Free energy of a mixed-spin Heisenberg cluster of six sites

Quantum spins a, d of size 1 and b, c, e, f of size 1/2 have H = ΣJ S·S′ = a·b + a·f + c·d + d·e + 2 (b·c + b·f + c·e + e·f). With ħ and Boltzmann's constant 1, bound F = −T ln Z at T = 1.

Bounds are rounded outwards (lower ones down, upper ones up), and the gaps between them come from the printed numbers.

There are 3² × 2⁴ = 144 states. With X = S(S + 1) = 2 and 3/4, the means mₙ of Hⁿ over them are m₁ = 0, m₂ = ΣJ²XX′/3 = (4×(3/4)×2 + 4×4×(3/4)²)/3 = 5 and, with two triangles, abf and cde, m₃ = (2/3)ΣΠ(JX) − ΣJ³XX′/6 = (2/3)(2×9/4) − 24/6 = −1. Exact integer traces give the next ones as 58, −25, 1675/2, −7273/12.

Adding angular momenta, a·(b + f) ≥ −2, 2 c·(b + e) ≥ −2, 2 f·(b + e) ≥ −2 and d·(c + e) ≥ −2, so H ≥ −8. Parallel spins give the ceiling 4.

Z/144 is the mean over the spectrum of φ(x) = exp(−x), whose derivatives alternate in sign. A Gauss, Radau or Lobatto rule replaces the spectrum by a few weighted nodes with the same first K moments. It fixes none, one or both of those two ends as nodes, and the others are the roots of an orthogonal polynomial. By Hermite's remainder it overestimates Z if it has a node at −8, and otherwise underestimates it.
K = 2: Radau gives (5/69) φ(−8) + (64/69) φ(5/8) ≈ 216.0 + 0.5, so F ≥ −10.348.
   Radau gives (16/21) φ(−5/4) + (5/21) φ(4) ≈ 2.659 + 0.004, so F ≤ −5.949.
K = 3: Lobatto gives (59/2364) φ(−8) + 0.7867 φ(−19/27) + (287/1524) φ(4) ≈ 74.40 + 1.59 + 0.003, so F ≥ −9.301.
   Gauss, from the roots of 5x² + x − 25, gives 0.47766 φ((−1 − √501)/10) + 0.5223 φ((−1 + √501)/10) ≈ 4.950 + 0.062, so F ≤ −6.581.
K = 4: Radau, from the roots of 7x² − 5x − 31, gives (4/457) φ(−8) + 0.5621 φ((5 − √893)/14) + 0.4291 φ((5 + √893)/14) ≈ 26.09 + 3.32 + 0.04, so F ≥ −8.353.
   Radau, from the roots of 59x² + 143x − 131, gives 0.28597 φ(−3.1325) + 0.5956 φ(0.7088) + (164/1385) φ(4) ≈ 6.558 + 0.293 + 0.002, so F ≤ −6.894.
K = 5: Lobatto, from the roots of 2501x² + 4439x − 6695, gives 0.0025073 φ(−8) + 0.34333 φ(−2.7488) + 0.5462 φ(0.9739) + 0.1080 φ(4) ≈ 7.474 + 5.364 + 0.206 + 0.002, so F ≥ −7.539.
   Gauss, from the roots of 82x³ + 21x² − 947x − 23, gives 0.2071 φ(−3.517) + 0.5670 φ(−0.02428) + 0.2259 φ(3.285) ≈ 6.976 + 0.581 + 0.008, so F ≤ −6.993.
K = 6: Radau, from the roots of 132348x³ − 58835x² − 1462223x + 373535, gives 0.0008912 φ(−8) + 0.248690 φ(−3.23743) + 0.5546 φ(0.2543) + 0.1958 φ(3.428) ≈ 2.657 + 6.334 + 0.430 + 0.006, so F ≥ −7.214.
   Radau, from the roots of 7092x³ + 20879x² − 35701x − 44315, gives 0.146764 φ(−3.83214) + 0.4306 φ(−0.9079) + 0.33442 φ(1.7960) + 0.08819 φ(4) ≈ 6.775 + 1.068 + 0.056 + 0.002, so F ≤ −7.036.

Twenty traces took <0.01 s. Gaps are relative to −T ln 144 − F, which is 2.08 at the last row's midpoint, and K = 11 is skipped.
K | F ≥ | F ≤ | gap
6 | −7.214 | −7.036 | 8.6%
7 | −7.087 | −7.047 | 1.9%
8 | −7.0595 | −7.0509 | 0.41%
9 | −7.0529 | −7.0515 | 0.067%
10 | −7.05197 | −7.05167 | 0.014%
12 | −7.0517094 | −7.0517024 | 0.00034%
13 | −7.05170396 | −7.05170311 | 4.1×10⁻⁵%
For the lower bound at K = 6, the bond-by-bond floor −10 gives −7.421, and the floor −4.60 from a certified diagonalization gives −7.071.

The susceptibility has χT = tr M²e^(−H/T)/Z, with M = ΣSᶻ. The same rules bound that trace, on the spectrum weighted by M², and it is divided by the opposite bound on Z. The mean of M² over all states is ΣX/3 = 7/3, that of M²H is (2/9)ΣJXX′ = 7/3, and higher powers of H give 14, 57/2, 1588/9, 3656/9. With K = 12:
T | F ≥ | F ≤ | χT ≥ | χT ≤
4 | −20.504 | −20.503 | 1.830 | 1.831
2 | −11.142 | −11.141 | 1.494 | 1.495
1 | −7.052 | −7.051 | 1.183 | 1.184
1/2 | −5.475 | −5.469 | 0.99 | 1.01
1/4 | −5.70 | −4.86 | 0.02 | no useful bound